Ground-state bootstrap of a pair of double wells

On the whole of ℝ², with ħ = 1, H = ½(p_x² + p_y²) + V and
  V = −0.5(x² + y²) + (x⁴ + y⁴) + 0.25x²y² − 0.1x².
Bound the ground energy E₀ on both sides.

Bounds, including derived ones, are rounded outwards (lower ones down, upper ones up). Widths and growth factors come from the printed numbers, and keep two significant digits.

Expanded, V = x⁴ + 0.25x²y² + y⁴ − 0.6x² − 0.5y². The ground state is invariant under y → −y and x → −x. The partial derivatives of V are
  V_x = 4x³ + 0.5xy² − 1.2x
  V_y = 0.5x²y + 4y³ − y
Stationarity, ⟨[H, O]⟩ = 0, gives
  O = xp_x: ⟨p_x²⟩ = 4⟨x⁴⟩ + 0.5⟨x²y²⟩ − 1.2⟨x²⟩
  O = yp_y: ⟨p_y²⟩ = 0.5⟨x²y²⟩ + 4⟨y⁴⟩ − ⟨y²⟩
So E₀ = ⟨ε⟩, with ε = 3x⁴ + 0.75x²y² + 3y⁴ − 1.2x² − y².

Every state has ⟨O†O⟩ ≥ 0, and the ground state also has ⟨O†[H, O]⟩ ≥ 0, as O cannot lower its energy. For O = ∂_x + W, with a polynomial W, these are ⟨P⟩ ≥ 0 and ⟨N⟩ ≥ 0, where
  P = xV_x + W² − W_x, N = ½V_xx − 2WV_x + 0.5|∇W|², and likewise in the other variables.

From below:
  O = ∂_x + x: P₁ = 4x⁴ + 0.5x²y² − 0.2x² − 1
  O = ∂_y + 1.1y: P₂ = 0.5x²y² + 4y⁴ + 0.21y² − 1.1
  ε − 0.5P₁ − 0.5P₂ = x⁴ + 0.25x²y² + y⁴ − 1.1x² − 1.105y² + 1.05
This equals 0.5 + vᵀGv, where the positive pivots of G's Gaussian elimination show that it is a sum of squares:
  v = (y², x², 1), G = [1, 0.125, −0.5525; 0.125, 1, −0.55; −0.5525, −0.55, 0.55], pivots ≈ 1.0, 0.98, 0.0098
Hence E₀ ≥ 0.5.

From above:
  O = ∂_x + 2.8x: N₃ = −22.4x⁴ − 2.8x²y² + 12.72x² + 0.25y² + 3.32
  O = ∂_y + 2.7y: N₄ = −2.7x²y² − 21.6y⁴ + 0.25x² + 11.4y² + 3.145
  −ε − 0.16N₃ − 0.17N₄ = 0.584x⁴ + 0.157x²y² + 0.672y⁴ − 0.8777x² − 0.978y² − 1.06585
This equals −1.7 + vᵀGv:
  v = (y², x², 1), G = [0.672, 0.0785, −0.489; 0.0785, 0.584, −0.43885; −0.489, −0.43885, 0.63415], pivots ≈ 0.67, 0.57, 0.025
Hence E₀ ≤ 1.7.

From below:
  O = ∂_x + 0.77x + 0.72x³ + 0.09xy²: P₅ = 0.5184x⁶ + 0.1296x⁴y² + 0.0081x²y⁴ + 5.1088x⁴ + 0.6386x²y² − 2.7671x² − 0.09y² − 0.77
  O = ∂_x + 0.77x + 0.72x³ + 0.1xy²: N₆ = −5.76x⁶ − 1.52x⁴y² − 0.1x²y⁴ − 2.0992x⁴ − 0.294x²y² + 0.005y⁴ + 9.5112x² + 0.327y² − 0.30355
  O = ∂_y + 0.84y + 0.09x²y + 0.71y³: P₇ = 0.0081x⁴y² + 0.1278x²y⁴ + 0.5041y⁶ + 0.6512x²y² + 5.1928y⁴ − 0.09x² − 2.4244y² − 0.84
  O = ∂_y + 0.84y + 0.1x²y + 0.71y³: N₈ = −0.1x⁴y² − 1.51x²y⁴ − 5.68y⁶ + 0.005x⁴ − 0.407x²y² − 3.03155y⁴ + 0.334x² + 9.4692y² − 0.1472
  ε − 0.61P₅ − 0.0551N₆ − 0.61P₇ − 0.0543N₈ = 0.001152x⁶ + 0.005185x⁴y² + 0.004604x²y⁴ + 0.000923y⁶ − 0.00097358x⁴ + 0.0015215x²y² − 0.003270335y⁴ + 0.00062768x² + 0.00158874y² + 1.006818565
This equals 1.004 + Σ vᵀGv:
  v = (y², 1), G = [0.000609665, −0.00124563; −0.00124563, 0.002818565], pivots ≈ 6.1×10⁻⁴, 2.7×10⁻⁴
  v = (xy², x³, x), G = [0.00521, −0.0006775, 0.00013075; −0.0006775, 0.001152, −0.00048679; 0.00013075, −0.00048679, 0.00062768], pivots ≈ 0.0052, 0.0011, 4.2×10⁻⁴
  v = (y³, x²y, y), G = [0.000923, −0.000303, −0.00194; −0.000303, 0.00654, 0.00063; −0.00194, 0.00063, 0.00408], pivots ≈ 9.2×10⁻⁴, 0.0064, 2.4×10⁻⁶
Hence E₀ ≥ 1.004.

Give weight 1 to x and y and weight 2 to each momentum. Both conditions, for all O up to a total weight, and stationarity, for products of two such O, form a semidefinite program in the moments. Its least and greatest ⟨H⟩ bound E₀, and its duals are checked exactly. The width between the bounds is relative to the zero-point energy, E₀ − min V ≈ 1.16.

constraints | free moments | lower | upper | width | seconds
⟨V⟩ with position moments only | 5 | −0.1359 | none | — | 0.02
weight 2, without ⟨O†[H, O]⟩ ≥ 0 | 5 | 0.510 | none | — | 0.02
weight 2 (8 operators) | 5 | 0.510 | 1.674 | 1.0 | 0.04
weight 3 (16 operators) | 10 | 1.0156 | 1.105 | 0.077 | 0.06
weight 4 (30 operators) | 16 | 1.023018 | 1.0251 | 0.0018 | 0.1
weight 5 (50 operators) | 25 | 1.02306043 | 1.0230651 | 4.0×10⁻⁶ | 0.2
weight 6 (80 operators) | 35 | 1.02306057 | 1.02306062 | 4.3×10⁻⁸ | 0.7

Trial states give E₀ ≤ 1.02330 (Hartree product) and E₀ ≤ 1.02306058 (44 oscillator states a variable). The bootstrap's upper bound passes the first at weight 5.

With constraints left out at weight 4, each bound's distance from the opposite end of the best interval, [1.02306057, 1.02306058], grows by the factor in brackets:

restriction | lower | upper
momenta appear in no product | 1.008 (×350) | 1.674 (×320)
no product of two momenta | 1.02269 (×8.7) | 1.0251 (×1.0)
⟨O†O⟩ only to weight 3 | 1.0157 (×170) | 1.059 (×18)
no O of weight 4 acts on x | 1.0189 (×98) | 1.073 (×24)
no O of weight 4 acts on y | 1.0194 (×86) | 1.069 (×23)

The same constraints bound other means. The further columns are uncertified.

mean of | certified at weight 4 | a loose optimum at weight 2, without ⟨O†[H, O]⟩ ≥ 0 | Hartree product state
x² | [0.3274, 0.3298] | 0.4956 | 0.33
y² | [0.3184, 0.3204] | 0.47 | 0.32
x²y² | [0.1023, 0.1044] | 0.23 | 0.11
x⁴ | [0.28337, 0.28405] | 0.2456 | 0.28
p_x² | [0.7915, 0.7928] | 0.50 | 0.79

The loose optimum has ⟨x⁴⟩/⟨x²⟩² = 1.00, as if |x| took a single value, while the true ratio is in [2.605, 2.650]. The covariance of x² and y² is in [−0.0034, 0.0002], which leaves its sign open. The harmonic approximation min V + ½Σω, with min V ≈ −0.136 and ω ≈ 1.27, 1.51, gives 1.254, which is provably too high.